Casimir bounds for Fe₆Gd as a pair of butterflies sharing a body site

Sites 1, 3…7 are Fe³⁺ (s = 5/2); site 2 is Gd³⁺ (s = 7/2). H = Σ J Sᵢ·Sⱼ over 10 bonds (model values, cm⁻¹):
J = 60 on 1–4, 1–5, 3–6, 3–7
J = 2 on 2–4, 2–5, 2–6, 2–7
J = −1 on 1–2, 2–3
Bound E₀, the lowest of its 373,248 energies, by splitting H into solvable pieces.

Bounds are rounded outwards (lower ones down, upper ones up). Gaps, the slack and its shares come from the printed numbers.

If H is a sum of pieces, E₀ is at least the sum of their lowest eigenvalues. S(A) sums the spins on the sites A, so S(A)² = Σ s(s+1) + 2Σ Sᵢ·Sⱼ. Two such spins of sizes a and b, coupled to c (written a ⊗ b → c), have S(A)·S(B) = [c(c+1) − a(a+1) − b(b+1)]/2. Images are under the 8 symmetries generated by (6 7), (4 5) and (1 3)(4 6)(5 7).

Minimizing each bond, E₀ ≥ −2×(5/2)×(7/2) − 4×60×(5/2)×(5/2 + 1) − 4×2×(5/2)×(7/2 + 1) = −2207.5. That would need S₂·S(4,5,6,7) = −4×11.25 = −45, below its minimum −38.5.

A star is a site with some of its neighbours. A linear program shares the couplings among stars:
  2 S₂·S(4,5,6,7) ≥ −2×(7/2)×(10 + 1) = −77
  60 S₁·S(4,5) ≥ −60×(5/2)×(5 + 1) = −900; likewise S₃·S(6,7)
  −S₁·S₂ ≥ −(5/2)×(7/2) = −8.75; likewise S₂·S₃
So E₀ ≥ −77 − 2×900 − 2×8.75 = −1894.5. Triangles such as S(1,2,4)² gain nothing. Bicliques such as S(1,2)·S(4,5) gain nothing.

Any state's mean energy bounds E₀ from above. A collinear state with 4, 5, 6, 7 down satisfies every bond and gives −4×375 − 4×17.5 − 2×8.75 = −1587.5. In a coupled state Sᵢ acts as gᵢS(A) (projection theorem), with g = 1 at first. Joining A to B adds the energy K times the product S(A)·S(B), where K = Σ J gᵢgⱼ over the bonds between them:
  Align S(4,5) to 5: g = 1/2.
  Align S(6,7) to 5: g = 1/2.
  S₁ with S(4,5), 5/2 ⊗ 5 → 5/2: product (8.75 − 8.75 − 30)/2 = −15, K = 2×60×(1/2) = 60, energy −900; g scales by (8.75 − 15)/8.75 = −5/7 and 12/7.
  S₃ with S(6,7), 5/2 ⊗ 5 → 5/2: product (8.75 − 8.75 − 30)/2 = −15, K = 2×60×(1/2) = 60, energy −900; g scales by (8.75 − 15)/8.75 = −5/7 and 12/7.
  S(1,4,5) with S(3,6,7), 5/2 ⊗ 5/2 → 5: product (30 − 8.75 − 8.75)/2 = 6.25, K = 0, energy 0; g scales by 1/2 and 1/2.
  S(1,3…7) with S₂, 5 ⊗ 7/2 → 3/2: product (3.75 − 30 − 15.75)/2 = −21, K = −2×1×(−5/14) + 4×2×(3/7) = 29/7, energy −87.
So E₀ ≤ −2×900 − 87 = −1887, with S = 3/2.

method | certified E₀ | relative gap to −1887.528
10 bonds | ≥ −2207.5 | 17%
+ 69 stars | ≥ −1894.5 | 0.37%
+ 4 triangles | ≥ −1894.5 | 0.37%
+ 2 bicliques | ≥ −1894.5 | 0.37%
+ mixtures of S(A)², S(B)², S(A)·S(B) (<0.1 s) | ≥ −1894.5 | 0.37%
SDP, ⟨O†O⟩ ≥ 0 for O linear in the spins (7 moments, <0.1 s) | ≥ −2217.4 | 17%
SDP, O quadratic (61 moments, <0.1 s) | ≥ −1887.567 | 0.0021%
collinear | ≤ −1587.5 | 16%
coupled | ≤ −1887.0 | 0.028%
matrix-product state (20 multiplets kept, S = 3/2, 1 s) | ≤ −1887.528 | 0

Uncertified ⟨Sᵢ·Sⱼ⟩, averaged over images, in the matrix-product state (coupled state in brackets): 7.67 (7.50) on 1–2, −7.50 (−7.50) on 1–4, −9.08 (−9.00) on 2–4. The last split's slack, −1887.528 + 1894.5 = 6.972, divides among its pieces by how far their means in that state (from unrounded correlations) exceed their minima:
piece | mean | minimum | share with images
2 S₂·S(4,5,6,7) | −72.67 | −77 | 62%
−S₁·S₂ | −7.67 | −8.75 | 31%
60 S₁·S(4,5) | −899.76 | −900 | 7%